Three-spin clusters in a Heisenberg magnet on an infinite decorated chain of four sites per cell

Site i has spin sᵢ and spin vector Sᵢ (ħ = 1). H is the sum of h over all shifts of the site numbers by multiples of 4. Enclose the ground-state energy per cell, e₀, for
  (a) h = 4S₁·S₃ + 3S₁·S₄ + 4S₂·S₄ + 4S₃·S₆ + 2S₃·S₈, with all spins 1/2
  (b) h = 2S₁·S₃ + 2S₁·S₄ + 2S₂·S₄ + S₃·S₆ + S₃·S₈, with all spins 1/2
  (c) h = S₁·S₃ + 6S₁·S₄ + 6S₂·S₄ + 6S₃·S₆ + S₃·S₈, with all spins 1/2
  (d) h = 3S₁·S₃ + S₁·S₄ + 4S₂·S₄ + 4S₃·S₆ + 3S₃·S₈, with all spins 1/2

Bounds are rounded outwards (lower ones down, upper ones up). Percentages come from the rounded numbers as printed.

(a) Giving each term its own lowest eigenvalue, e₀ ≥ −51/4. On the doublets of three spins ½, the swaps 2Sᵢ·Sⱼ + ½ act as reflections in mirrors 60° apart. So a cluster with couplings u, v, w has the levels −(u + v + w)/4 ± R/2, with R² = u² + v² + w² − uv − uw − vw, and a quartet at (u + v + w)/4. Translates of a term count as the same term. Split h into these parts:
  2S₁·S₄ + 2S₂·S₄ has R² = 4 + 4 − 4 = 4, minimum −2
  (4/3)S₁·S₃ + S₁·S₄ has R² = 16/9 + 1 − 4/3 = 13/9, minimum −7/12 − √13/6
  (8/3)S₁·S₃ + 2S₃·S₆ has R² = 64/9 + 4 − 16/3 = 52/9, minimum −7/6 − √13/3
  2S₃·S₆ + 2S₃·S₈ + 2S₆·S₈ has R² = 4 + 4 + 4 − 4 − 4 − 4 = 0, minimum −3/2
The shared terms add up: 2 + 1 = 3 for S₁·S₄; 2 + 2 = 4 for S₂·S₄, S₃·S₆; 4/3 + 8/3 = 4 for S₁·S₃. So e₀ ≥ −21/4 − √13/2 ≥ −7.0528.

For an upper bound, take the state, repeated every four sites, with
  the singlets S₁·S₃ = S₂·S₄ = −3/4
A bond between separate factors of the state gives ⟨Sᵢᶻ⟩⟨Sⱼᶻ⟩. This gives ⟨h⟩ = 4·(−3/4) + 4·(−3/4) = −6.

Hence −7.0528 ≤ e₀ ≤ −6, a gap of 18% of the trial energy's depth below the spectrum's mean (at 0). A ring of 12 sites gives −6.476 (uncertified).

(b) Term by term, e₀ ≥ −6. Split h into these parts:
  (2/3)S₁·S₄ + S₂·S₄ has R² = 4/9 + 1 − 2/3 = 7/9, minimum −5/12 − √7/6
  2S₁·S₃ + (4/3)S₁·S₄ has R² = 4 + 16/9 − 8/3 = 28/9, minimum −5/6 − √7/3
  S₃·S₆ + S₃·S₈ + S₆·S₈ has R² = 1 + 1 + 1 − 1 − 1 − 1 = 0, minimum −3/4
Here 2/3 + 4/3 = 2 for S₁·S₄; 1 + 1 = 2 for S₂·S₄. So e₀ ≥ −2 − √7/2 ≥ −3.3229.

For an upper bound, take the state, repeated every four sites, with
  the singlets S₁·S₃ = S₂·S₄ = −3/4
This gives ⟨h⟩ = 2·(−3/4) + 2·(−3/4) = −3.

Hence −3.3229 ≤ e₀ ≤ −3, a gap of 11% of the trial energy's depth below the spectrum's mean (at 0). A ring of 12 sites gives −3.240.

(c) Term by term, e₀ ≥ −15. Split h into these parts:
  (9/2)S₁·S₄ + (9/4)S₂·S₄ has R² = 81/4 + 81/16 − 81/8 = 243/16, minimum −27/16 − 9√3/8
  S₁·S₃ + (3/2)S₁·S₄ has R² = 1 + 9/4 − 3/2 = 7/4, minimum −5/8 − √7/4
  6S₃·S₆ + S₃·S₈ + (15/4)S₆·S₈ has R² = 36 + 1 + 225/16 − 6 − 45/2 − 15/4 = 301/16, minimum −43/16 − √301/8
Here 9/2 + 3/2 = 6 for S₁·S₄; 9/4 + 15/4 = 6 for S₂·S₄. So e₀ ≥ −9.7787.

For an upper bound, take the state, repeated every four sites, with
  the singlets S₁·S₄ = S₃·S₆ = −3/4
This gives ⟨h⟩ = 6·(−3/4) + 6·(−3/4) = −9.

Hence −9.7787 ≤ e₀ ≤ −9, a gap of 8.7% of the trial energy's depth below the spectrum's mean (at 0). A ring of 12 sites gives −9.539.

(d) Term by term, e₀ ≥ −45/4. Split h into these parts:
  (1/2)S₁·S₄ + S₂·S₄ has R² = 1/4 + 1 − 1/2 = 3/4, minimum −3/8 − √3/4
  S₁·S₃ + (1/2)S₁·S₄ has R² = 1 + 1/4 − 1/2 = 3/4, minimum −3/8 − √3/4
  2S₁·S₃ + S₃·S₆ has R² = 4 + 1 − 2 = 3, minimum −3/4 − √3/2
  3S₃·S₆ + 3S₃·S₈ + 3S₆·S₈ has R² = 9 + 9 + 9 − 9 − 9 − 9 = 0, minimum −9/4
Here 1/2 + 1/2 = 1 for S₁·S₄; 1 + 3 = 4 for S₂·S₄, S₃·S₆; 1 + 2 = 3 for S₁·S₃. So e₀ ≥ −15/4 − √3 ≥ −5.4821.

For an upper bound, take the state, repeated every four sites, with
  the singlets S₁·S₃ = S₂·S₄ = −3/4
This gives ⟨h⟩ = 3·(−3/4) + 4·(−3/4) = −21/4 = −5.25.

Hence −5.4821 ≤ e₀ ≤ −5.25, a gap of 4.4% of the trial energy's depth below the spectrum's mean (at 0). A ring of 12 sites gives −5.339.